19 particles with the Yukawa repulsion exp(−2r)/r in a periodic 3D cell

19 identical classical particles lie in a periodic cell of volume 19, which is the primitive cell of an fcc lattice. They and their images interact by v(r) = exp(−2r)/r. Enclose e₀, the least value of the energy per particle e.

Bounds, including those on the frustration, are rounded outwards (lower ones down, upper ones up). Gaps come from the printed bounds.

The edges are 2.995, 2.995, 2.995, and the wave exp(2πik·x) with indices (n₁ n₂ n₃) has k² = q/17.942, where q = 3n₁² + 3n₂² + 3n₃² − 2n₁n₂ − 2n₁n₃ − 2n₂n₃. Take Ewald's split v = s + w with s = ∫ exp(−τr²) exp(−1/τ) dτ/√(πτ) over τ > π, and let a hat denote the Fourier transform. Then e = b + ½ Σ s(r) + ½ Σ m ŵ(k). The first sum is over a particle's partners and images, averaged over particles, and the second over k ≠ 0, with m = |Σ exp(2πik·x)|²/361. The constant is b = [ŵ(0) − w(0)]/2 = 0.840122. Both sums are nonnegative, so e₀ ≥ 0.8401.

A Bravais lattice fits if its reciprocal basis has integer indices with determinant ±19. The best found are:
basis | q | first three r (partners) | ½ Σ s | ½ Σ m ŵ | e, at most
(1 −1 −2) (2 −1 1) (2 3 2) | 20, 20, 19 | 1.022 (2), 1.034 (2), 1.081 (2) | 0.02382 | 0.02290 | 0.88685
(2 −1 0) (3 2 2) (1 0 3) | 19, 19, 24 | 0.933 (2), 1.103 (2), 1.169 (2) | 0.02665 | 0.02424 | 0.8911
(1 0 2) (3 3 2) (2 −1 −1) | 11, 24, 24 | 0.878 (2), 0.906 (2), 1.148 (2) | 0.0487 | 0.0541 | 0.9430
(1 0 2) (3 2 1) (0 3 2) | 11, 20, 27 | 0.819 (2), 0.959 (2), 1.211 (2) | 0.05477 | 0.05618 | 0.9511
The best of 304 numerical descents is lower by 0.00227. A particle's nearest partners average 2.84 at 1.02–1.04, 0.84 at 1.05–1.06, 0.84 at 1.08, 0.63 at 1.12, 4.42 at 1.15–1.18 and 1.89 at 1.22–1.23, and its verified energy gives e₀ ≤ 0.88458.

Following Delsarte and Yudin, move a function g(x) = Σ g_k cos(2πk·x)/19 from the first sum to the second. Both stay nonnegative if g lies below s summed over images and g_k ≥ −ŵ(k), and the bound rises by [g₀ − g(0)]/2. Linear programs find g, and Taylor bounds on boxes prove the inequality. Gaps are relative to the 0.0445 between b and the upper bound. Unused waves have g_k = 0, so their ½ Σ m ŵ is dropped, which is listed for the best trial on the same scale. The relaxed (dual) optimum can give an unused wave an impossible m ≤ −0.002, and the first with k² < 5.5 is named.
q up to | waves | lower bound | gap | dropped | violated | seconds
4 | 14 | 0.8479 | 82% | 50% | m(2 1 1) = −0.23 | 0.1
12 | 58 | 0.8583 | 59% | 47% | m(2 2 0) = −0.38 | 0.2
20 | 112 | 0.8660 | 42% | 18% | m(4 3 2) = −0.037 | 0.2
43 | 306 | 0.87944 | 12% | 0.20% | m(4 4 4) = −0.25 | 0.5
64 | 536 | 0.88043 | 9.3% | under 0.1% | m(6 5 4) = −0.0034 | 2.8
84 | 868 | 0.88044 | 9.3% | under 0.1% | – | 3.8
So 0.88044 ≤ e₀ ≤ 0.88458.

Some waves of the best certificate, with m averaged over those related by symmetry (uncertified; 0 means zero within the solvers' tolerance):
indices | number | q | k | ŵ | ŵ + g_k | m, relaxed | m, trial
(1 1 1) | 8 | 3 | 0.409 | 0.510 | 0.521 | 0 | 3×10⁻⁸
(1 1 0) | 6 | 4 | 0.472 | 0.354 | 0.358 | 0 | 4×10⁻⁶
(2 1 1) | 12 | 8 | 0.668 | 0.104 | 0.0944 | 0 | 0.0015
(2 2 1) | 24 | 11 | 0.783 | 0.0472 | 0.0347 | 0 | 5×10⁻⁵
(2 2 2) | 8 | 12 | 0.818 | 0.0368 | 0.0238 | 0 | 9×10⁻⁵
(2 2 0) | 6 | 16 | 0.944 | 0.0142 | 0.0033 | 0 | 2×10⁻⁸
(3 2 2) | 24 | 19 | 1.029 | 0.00717 | 0 | 0.0057 | 0.033
(3 2 1) | 24 | 20 | 1.056 | 0.00574 | 0 | 0.17 | 0.15
(3 3 2) | 24 | 24 | 1.157 | 0.00241 | 0 | 0.17 | 0.24
(3 3 1) | 24 | 27 | 1.227 | 0.00128 | 0 | 0.11 | 0.046
(3 3 3) | 8 | 27 | 1.227 | 0.00128 | 0 | 0.22 | 0.0002
Over all waves, and from unrounded values, the trial's ½ Σ (ŵ + g_k) m is 46% of the gap, with 21% from (2 1 1), and its pairs' s − g is the rest.

The infinite fcc crystal has e = 0.88017. This cell provably frustrates it, by between 0.00027 and 0.0045 per particle.